Ising model on the quartz net, with J₁, J₂ and J₄′

The infinite quartz net has sites (1,0,0), (0,1,1), (1,1,2), repeated with periods (2,0,0), (0,2,0) and (0,0,3), with metric R² = 2x² + 2xy + 2y² + z². Each site has a spin σ = ±1, and H = Σ J σᵢσⱼ, counting each pair once, with couplings labelled by symmetry class.

class | R² | example | pairs per site
1 | 3 | (1,0,0) to (0,1,1) | 2
2 | 6 | (1,0,0) to (1,1,2) | 2
4′ | 8 | (−1,0,0) to (1,0,0), ends share no class-1 neighbours | 1

Bound the ground-state energy per site, E₀, for (J₁, J₂, J₄′) = (3, 1, 1), (−3, 1, 1), (1, 1, 1) and (−4, 3, 3).

With spatial averages C = ⟨σᵢσⱼ⟩, the energy per site is E = 2J₁C₁ + 2J₂C₂ + J₄′C₄′. An inequality that holds in every state of a small cluster can be averaged over all the cluster's symmetry images. That makes it a linear constraint on these moments in any configuration, periodic or not. Below, a, b, c, … are the values on a cluster's sites, in order, and brackets give the classes of their pairs. Each step adds a constraint that the last optimum violates, and minimizes E again. The steps were picked from a wider search, with the final certificate known.

For (3, 1, 1), E = 6C₁ + 2C₂ + C₄′. Term by term, E ≥ −9 at the moments (C₁, C₂, C₄′) = (−1, −1, −1).
On the right triangle a (1,0,0), b (0,1,1), c (1,1,2) [ab, bc in class 1; ac in 2], ⟨(a+b+c)²⟩ = 3 + 4C₁ + 2C₂ ≥ 1, as the sum is odd, so L₁ = 1 + 2C₁ + C₂ ≥ 0. It was −2 at the last optimum; now linear programming gives E ≥ −5 at (−1, 1, −1).
On the tetrahedron a (0,1,1), b (−1,1,−1), c (−1,0,0), d (1,0,0) [bc, da in 1; ab in 2; cd in 4′], one of a = b, b ≠ c, c ≠ d, d ≠ a must fail. Their failure rates obey (1 − C₂)/2 + 2(1 + C₁)/2 + (1 + C₄′)/2 ≥ 1, or L₂ = 2 + 2C₁ − C₂ + C₄′ ≥ 0. It was −2; now E ≥ −4 at (−1/2, 0, −1).
The certificate is E + 4 = (5/2)L₁ + (1/2)L₂ + (1/2)(1 + C₄′), in which no term is negative. From above, a search of periodic cells suggests σ = −1 only at (3,1,−1), (3,3,−1), (1,0,0), (1,2,0), (0,1,1), (2,1,1), (1,3,2), (3,3,2), (3,0,3), (1,2,3), (0,1,4), (2,3,4), with periods (4,0,0), (0,4,0), (0,0,6) (24-site cell). Per cell 36 of 48, 24 of 48 and 24 of 24 pairs are antiparallel, which matches the optimum, so E₀ = −4.
Relative to the ordering energy (a uniformly random configuration’s energy minus this one’s), 4, the gap went 125%, 25%, 0, and dropping one constraint reopens it to 125% (L₁) or 25% (L₂). For general couplings the multipliers are (J₁ + 2J₂)/2 on L₁, (J₁ − 2J₂)/2 on L₂ and (2J₂ + 2J₄′ − J₁)/2 on (1 + C₄′). Varying J₄′ alone, the proof holds for J₄′ ≥ 1/2. Below 1/2 the structure is beaten by σ = −1 only where z ≡ 0 mod 2 (6-site cell), with moments (−1, 1, 1).

For (−3, 1, 1), E = −6C₁ + 2C₂ + C₄′. With L₁ and L₂, E ≥ −9 at (1, −1, −1).
On the sites of L₁, (a−b+c)² ≥ 1 gives L₃ = 1 − 2C₁ + C₂ ≥ 0. It was −2; now E ≥ −5 at (1, 1, −1).
On the tetrahedron a (1,0,0), b (0,1,1), c (−1,1,−1), d (−1,0,0) [ab, cd in 1; bc in 2; da in 4′], one of a = b, b = c, c = d, d ≠ a must fail. Their failure rates obey 2(1 − C₁)/2 + (1 − C₂)/2 + (1 + C₄′)/2 ≥ 1, or L₄ = 2 − 2C₁ − C₂ + C₄′ ≥ 0. It was −2; now E ≥ −4 at (1/2, 0, −1).
The certificate is E + 4 = (5/2)L₃ + (1/2)L₄ + (1/2)(1 + C₄′). Take σ = −1 only at (1,1,−1), (1,3,−1), (1,0,0), (1,2,0), (0,1,1), (2,1,1), (1,1,2), (3,1,2), (3,0,3), (1,2,3), (2,1,4), (0,3,4), with periods (4,0,0), (0,4,0), (0,0,6) (24-site cell). Per cell 12 of 48, 24 of 48 and 24 of 24 pairs are antiparallel, which matches the optimum, so E₀ = −4.
Relative to the ordering energy, 4, the gap went 125%, 25%, 0, and dropping one constraint reopens it to 125% (L₃) or 25% (L₄). As C₂ = (1/2)L₃ − (1/2)L₄ + (1/2)(1 + C₄′), any configuration within ε of E₀ has −ε ≤ C₂ ≤ ε.

For (1, 1, 1), E = 2C₁ + 2C₂ + C₄′. With L₁ to L₄, E ≥ −3 at (0, −1, −1).
On a (1,0,0), b (0,1,−2), c (−1,2,0), d (1,2,0), e (1,1,2) [ab, bc, de, ea in 2; cd in 4′], one of a ≠ b, b ≠ c, c ≠ d, d ≠ e, e ≠ a must fail. Their failure rates obey 4(1 + C₂)/2 + (1 + C₄′)/2 ≥ 1, or L₅ = 3 + 4C₂ + C₄′ ≥ 0. It was −2; now E ≥ −5/2 at (−1/4, −1/2, −1).
The certificate is E + 5/2 = L₁ + (1/4)L₅ + (3/4)(1 + C₄′). Take σ = −1 only at (1,1,−4), (3,1,−4), (1,0,−3), (1,2,−3), (0,3,−2), (2,3,−2), (3,1,−1), (3,3,−1), (1,0,0), (1,2,0), (0,1,1), (2,3,1), (3,1,2), (3,3,2), (3,0,3), (1,2,3), (0,1,4), (2,3,4), (1,1,5), (3,1,5), (3,0,6), (1,2,6), (0,3,7), (2,3,7), with periods (4,0,0), (0,4,0), (0,0,12) (48-site cell). Per cell 60 of 96, 72 of 96 and 48 of 48 pairs are antiparallel, which matches the optimum, so E₀ = −5/2.
Relative to the ordering energy, 5/2, the gap went 20%, 0, and dropping one constraint reopens it to 52% (L₁) or 20% (L₅). The simpler choice of σ = −1 only at (1,0,0), (3,2,0), (0,1,1), (2,1,1), (1,3,2), (3,3,2), with periods (0,0,3), (4,0,0), (0,4,0) (12-site cell) has moments (−1/3, −1/3, −1), so the certificate's nonzero term is L₅ = 2/3, and it lies (1/4)·(2/3) = 1/6 above the lower bound.

For (−4, 3, 3), E = −8C₁ + 6C₂ + 3C₄′. With L₁ to L₅, E ≥ −8 at (1/4, −1/2, −1).
The certificate is E + 8 = 4L₃ + (1/2)L₅ + (5/2)(1 + C₄′). Take σ = −1 only at (1,1,−4), (1,3,−4), (3,0,−3), (1,2,−3), (2,1,−2), (0,3,−2), (1,3,−1), (3,3,−1), (1,0,0), (3,2,0), (0,1,1), (2,1,1), (1,1,2), (3,1,2), (1,0,3), (1,2,3), (0,3,4), (2,3,4), (3,1,5), (3,3,5), (3,0,6), (3,2,6), (0,1,7), (2,3,7), with periods (4,0,0), (0,4,0), (0,0,12) (48-site cell). Per cell 36 of 96, 72 of 96 and 48 of 48 pairs are antiparallel, which matches the optimum, so E₀ = −8.
Relative to the ordering energy, 8, dropping one constraint reopens the gap to 68% (L₃) or 13% (L₅). As C₁ = 1/4 − (1/2)L₃ + (1/8)L₅ − (1/8)(1 + C₄′), any configuration within ε of E₀ has 1/4 − (1/8)ε ≤ C₁ ≤ 1/4 + (1/4)ε.

The searches whose results were kept took 0.8 s.